Electrons at fillings 1/4, 4/11 and 2/3 of graphene's N = 1 Landau level, with Rytova–Keldysh screening

Spin-polarized electrons on the infinite plane are confined to graphene's N = 1 Landau level, with ν particles per flux quantum. Lengths are in magnetic lengths ℓ, and energies in e²/ℓ. The sheet is polarizable, with screening length 8. The pair potential is v(r) = ∫₀^∞ exp(−z) dz/√(r² + 64z²), with transform v̂(k) = 2π/(k(1 + 8k)). The level's form factor is F = 1 − (1/4)x, with x = k². We bound ε, the least interaction energy per particle less the uniform mean field, in this projected model.

Bounds are rounded outwards: lower ones and their terms down, and upper ones (the trial states' energies) up. Gaps and percentages come from the printed numbers.

The guiding centres Rⱼ have a structure factor s = ⟨|Σⱼ exp(ik·Rⱼ)|²⟩/N ≥ 0, averaged over angles and without the mean density's peak. Write x = k² and [f] = ∫s f exp(−x/2) dx. A particle has on average aₘ = 2ν − 2(−1)ᵐ + [Lₘ] ≥ 0 partners of relative angular momentum m, with Laguerre's Lₘ(x). The statistics make aₘ = 0 for even m. Pairs of holes can't be negative in number either, so aₘ ≥ 8 − 4/ν for odd m. With U = (1 − (1/4)x)² v̂/(4π), ε = ε₀ + [U]/2, where ε₀ = −½∫U exp(−x/2) dx = −0.121837, rounded down. Since s ≥ 0, any W ≤ U has [W] ≤ [U]. A certificate is a W whose moment the constraints bound from below. Interval arithmetic proves each inequality for all x > 0.

Those are the pair constraints. For three-fermion operators O, ⟨O†O + OO†⟩ ≥ 0 gives matrix conditions on the same unknowns. T2 is for a pair with odd m and a hole with angular momentum j about it, up to some m + j. Its diagonal is aₘ/4 + [ψ] ≥ 1, where ψ = 2(i!/(i + l)!) xˡ Lᵢ⁽ˡ⁾(x)² exp(−x/2), i = min(m, j) and l = |m − j|. T1 is for three particles, up to some total angular momentum, and starts with 3a₁ + a₃ ≥ 16 − 16/(3ν).

ν = 1/4. Use T2 for m = 1 and j = 2, with ψ = x(2 − x)² exp(−x/2).
W = 0.02166L₀ + 0.01125L₁ + 0.00312L₂ + 0.00038L₃ + 0.00304ψ = 0.03641 − 0.01863x + 0.00426x²/2 − 0.00038x³/6 + 0.00304ψ ≤ U

x | 0.5 | 1 | 2 | 4 | 7.3 | 12.5
U | 0.08133 | 0.03125 | 0.00718 | 0 | 0.00557 | 0.02181
W | 0.03028 | 0.02169 | 0.00716 | −0.00150 | 0.00548 | 0.02074

So [W] = 0.02934 − 0.07282ν + 0.01049a₁ + 0.00038a₃ + 0.00304(a₁/4 + [ψ] − 1), and ε ≥ −0.12184 + 0.00556 = −0.11628.

ν = 4/11. Use T2 for m = 1 and j = 2, with ψ = x(2 − x)² exp(−x/2). The optimum with pair constraints alone violates it, with a₁/4 + [ψ] = 0.971.
W = 0.01776L₀ + 0.00848L₁ + 0.00253L₂ + 0.00032L₃ + 0.00188ψ = 0.02909 − 0.0145x + 0.00349x²/2 − 0.00032x³/6 + 0.00188ψ ≤ U

x | 0.5 | 1 | 2.6 | 4 | 7.1 | 10.9 | 15
U | 0.08133 | 0.03125 | 0.00273 | 0 | 0.00505 | 0.01644 | 0.03053
W | 0.02392 | 0.01742 | 0.00273 | −0.00033 | 0.00499 | 0.01627 | 0.02685

So [W] ≥ 0.00413 + 0.00705a₁ + 0.00188(a₁/4 + [ψ] − 1) + 0.00032(3a₁ + a₃ − 4/3), and ε ≥ −0.12184 + 0.00206 = −0.11978.

ν = 2/3. Use T2 for m = 1 and j = 2, with ψ = x(2 − x)² exp(−x/2). The optimum with pair constraints alone violates it, with a₁/4 + [ψ] = 0.926.
W = 0.01881L₀ + 0.009209L₁ + 0.002586L₂ + 0.000295L₃ + 0.002364ψ = 0.0309 − 0.015266x + 0.003471x²/2 − 0.000295x³/6 + 0.002364ψ ≤ U

x | 0.5 | 1 | 2.4 | 4 | 6.2 | 10 | 13.6
U | 0.08133 | 0.03125 | 0.00386 | 0 | 0.00290 | 0.01353 | 0.02560
W | 0.02577 | 0.01875 | 0.00385 | −0.00042 | 0.00289 | 0.01282 | 0.02542

So [W] = 0.002774 + 0.008(a₁ − 2) + 0.000089(a₃ − 2) + 0.002364(a₁/4 + [ψ] − 1) + 0.000206(3a₁ + a₃ − 8), and ε ≥ −0.121837 + 0.001387 = −0.120450.

Upper bounds come from Hartree–Fock states. Uniform occupation gives νε₀, and each density wave adds its direct energy less its exchange.

State | ν = 1/4 | ν = 4/11 | ν = 2/3
uniform occupation | −0.0304 | −0.0443 | −0.08122
stripes | −0.1001 (period 5.2) | −0.1057 (period 4.8) | −0.11316 (period 4.9)
triangular Wigner crystal | −0.1097 | −0.1117 | −0.11665 (of holes)
triangular crystal of 2-particle bubbles | −0.1001 | −0.1083 | −0.11430 (of holes)
triangular crystal of 3-particle bubbles | −0.0874 | −0.1021 | −0.11049 (of holes)

Optimized lower bounds follow, first from the pair constraints up to a given m, and last with one group of them left out.

Constraints | ν = 1/4 | ν = 4/11 | ν = 2/3 | Time
s ≥ 0 alone | −0.1219 | −0.1219 | −0.12184 | –
m ≤ 1 | −0.1201 | −0.1213 | −0.12144 | 0.06 s
m ≤ 3 | −0.1165 | −0.1202 | −0.12062 | 0.07 s
m ≤ 5 | −0.1159 | −0.1201 | −0.12062 | 0.05 s
m ≤ 7 | −0.1159 | −0.1201 | −0.12062 | 0.09 s
m ≤ 11 | −0.1158 | −0.1199 | −0.12054 | 0.09 s
m ≤ 15 | −0.1158 | −0.1199 | −0.12050 | 0.2 s
m ≤ 19 | −0.1158 | −0.1199 | −0.12050 | 0.1 s
pairs and T1 to 15 | −0.1158 | −0.1197 | −0.12050 | 0.2 s
pairs and T2 to 4 | −0.1158 | −0.1198 | −0.12039 | 0.1 s
pairs and T2 to 10 | −0.1155 | −0.1187 | −0.11990 | 0.5 s
pairs and T1 to 15 and T2 to 16 | −0.1148 | −0.1183 | −0.11967 | 1.1 s
m ≤ 19 without the statistics' zeros | −0.1158 | −0.1202 | −0.12059 | –
m ≤ 19 without aₘ ≥ 0 | −0.1215 | −0.1216 | −0.12050 | –
m ≤ 19 without hole pairs | – | – | −0.12169 | –

With gaps relative to the best trial state's gain over uniform occupation:
At ν = 1/4, −0.1148 ≤ ε ≤ −0.1097 (6.4%); T1 and T2 close 16% of the gap that pairs leave.
At ν = 4/11, −0.1183 ≤ ε ≤ −0.1117 (9.8%); T1 and T2 close 20% of the gap that pairs leave.
At ν = 2/3, −0.11967 ≤ ε ≤ −0.11665 (8.5%); T1 and T2 close 22% of the gap that pairs leave.

The first amplitudes at the relaxations' optima are uncertified, and 0 means under 0.0005.

m | 1 | 3 | 5 | 7
pseudopotential Vₘ | 0.193 | 0.156 | 0.136 | 0.123
ν = 1/4: aₘ with pair constraints | 0 | 0 | 0.60 | 5.27
with T1 and T2 | 0 | 0.02 | 2.33 | 0.79
in the best trial state | 0.06 | 0.54 | 1.42 | 1.78
ν = 4/11: aₘ with pair constraints | 0 | 1.10 | 4.73 | 0.67
with T1 and T2 | 0 | 2.19 | 2.10 | 0.91
in the best trial state | 0.41 | 1.70 | 2.13 | 1.38
ν = 2/3: aₘ with pair constraints | 2.00 | 2.19 | 4.47 | 2.45
with T1 and T2 | 2.00 | 2.78 | 3.08 | 2.48
in the best trial state | 2.14 | 2.70 | 3.04 | 2.76